Certified bond orders and charges of an eight-site piece of the triangular lattice in the Hubbard model

The sites, with one orbital each, lie on a triangular grid:

 1       2   3
   4   5   6   7
 8

The 10 nearest-neighbour bonds are 2–3, 4–5–6–7, 1–4, 2–5, 2–6, 3–6, 3–7 and 4–8. The Hamiltonian is H = −t Σ hᵢⱼ + U Σ nᵢ↑nᵢ↓, where hᵢⱼ = Σσ (c†ᵢσ cⱼσ + h.c.) hops along a bond. Here t = 1 and U = 1, so energies are in units of t.

Consider the lowest state of this finite lattice model with eight electrons and total spin S = Sᶻ = 0, or the equal mixture if there are several. We bound its expectation values of 12 local operators X, such as h₃₇, n₁, n₆↑n₆↓ and S₃·S₇. A bond's order is ⟨hᵢⱼ⟩/2.

Bounds are rounded outwards (lower ones down, upper ones up). Ratios and percentages come from the printed numbers.

The one-electron levels are −2.995, −1.654, −0.519, 0, 0.419, 1.192, 1.557 and 2, so eight free electrons close a shell below a gap of 0.419. Site by site, the frontier orbitals are (0.71, 0, 0, 0, 0, 0, 0, −0.71) at 0 and (0.22, 0.52, 0.44, −0.09, −0.40, −0.25, −0.45, 0.22) at 0.419. A Lanczos vector of spin 0 over 4900 determinants shows that the lowest singlet has ⟨H⟩ ≤ −8.2819, against −8.1549 for the best determinant found, a correlation energy of 0.1270. So that singlet's ⟨X⟩ lies between the least and greatest values over all moments that obey its ceiling on ⟨H⟩, make ⟨A†B⟩ a positive semidefinite matrix, and have ⟨A†Z⟩ = 0 for Z = Σnᵢ − 8 and the total Sᶻ and S⁺. They are also invariant under spin rotations and the symmetry (1↔8). A and B run over 1, cᵢσ, nᵢ, nᵢ↑nᵢ↓, cᵢ↑cᵢ↓ and the spins Sᵢ and the families below, together with adjoints, spin-rotated images and i ↔ j.

level | added | moments | ⟨H⟩ ≥ | room under the ceiling | room/correlation energy | seconds for all X
1 | nᵢ↓cᵢ↑ on the 8 sites | 232 | −8.5741 | 0.2922 | 230% | 1.0
2 | Sᶻᵢcⱼ↑ + S⁻ᵢcⱼ↓ on the 10 bonds | 528 | −8.3620 | 0.0801 | 63% | 3.8
3 | Sᶻᵢcₖ↑ + S⁻ᵢcₖ↓ on the 8 pairs i, k two bonds apart; nᵢcⱼ↑ on the 10 bonds; c†ᵢσ cⱼσ′ and cᵢσ cⱼσ′ on the 10 bonds | 1593 | −8.2992 | 0.0173 | 14% | 68
4 | stationarity conditions, ⟨[H, A†B]⟩ = 0, true of any eigenstate, for A and B of the form cᵢ↑ or nᵢ↓cᵢ↑ | 1636 | −8.2970 | 0.0151 | 12% | 66

Each end of each interval on ⟨X⟩ has its own verified certificate.

X | free electrons | level 1 | level 2 | level 3 | level 4 | symmetry-averaged trial state
h₁₄ | 1.298 | [0.92, 1.41] | [1.08, 1.36] | [1.181, 1.311] | [1.213, 1.278] | 1.262
h₂₃ | 0.381 | [−0.09, 1.35] | [0.11, 1.01] | [0.220, 0.656] | [0.323, 0.587] | 0.347
h₂₅ | 1.436 | [0.39, 1.69] | [0.77, 1.55] | [1.126, 1.488] | [1.185, 1.419] | 1.402
h₂₆ | 1.048 | [0.10, 1.45] | [0.50, 1.28] | [0.822, 1.173] | [0.893, 1.083] | 1.067
h₃₇ | 1.510 | [0.43, 1.77] | [0.85, 1.65] | [1.213, 1.579] | [1.280, 1.508] | 1.490
h₃₇ − h₂₃ | 1.129 | [−0.72, 1.70] | [−0.05, 1.46] | [0.589, 1.321] | [0.698, 1.181] | 1.143
n₁ | 1.500 | [0.81, 1.55] | [0.98, 1.51] | [1.195, 1.471] | [1.223, 1.439] | 1.429
n₆ | 0.624 | [0.38, 1.15] | [0.50, 0.93] | [0.571, 0.757] | [0.636, 0.705] | 0.640
n₁↑n₁↓ | 0.562 | [0.01, 0.58] | [0.10, 0.55] | [0.271, 0.512] | [0.291, 0.486] | 0.474
n₆↑n₆↓ | 0.097 | [0.00, 0.34] | [0.039, 0.196] | [0.0622, 0.1290] | [0.0859, 0.1080] | 0.0884
S₂·S₃ | −0.014 | [−0.64, 0.64] | [−0.19, 0.07] | [−0.064, 0.015] | [−0.057, 0.010] | −0.013
S₃·S₇ | −0.214 | [−0.64, 0.64] | [−0.37, −0.02] | [−0.312, −0.164] | [−0.273, −0.188] | −0.261

Level 3 proves that ⟨h₃₇⟩ > ⟨h₂₃⟩. No level proves that the interaction lowers ⟨S₃·S₇⟩, as in the trial state. Subtracting level 4's intervals of h₃₇ and h₂₃ would give [0.693, 1.185], about the same as bounding the difference itself. Stationarity narrows the intervals by 15% for S₂·S₃ up to 67% for n₆↑n₆↓.

A worse trial state raises the ceiling. At level 3 the interval for h₂₃ then grows like this:

ceiling raised by | room | interval | width/√room
0 | 0.0173 | [0.220, 0.656] | 3.3
0.02 | 0.0373 | [0.140, 0.768] | 3.3
0.05 | 0.0673 | [0.056, 0.878] | 3.2
0.3 | 0.3173 | [−0.321, 1.293] | 2.9

From the first row to the third, the width goes as the room to the power 0.47, near the ½ expected if the least energy at fixed ⟨X⟩ is quadratic in ⟨X⟩.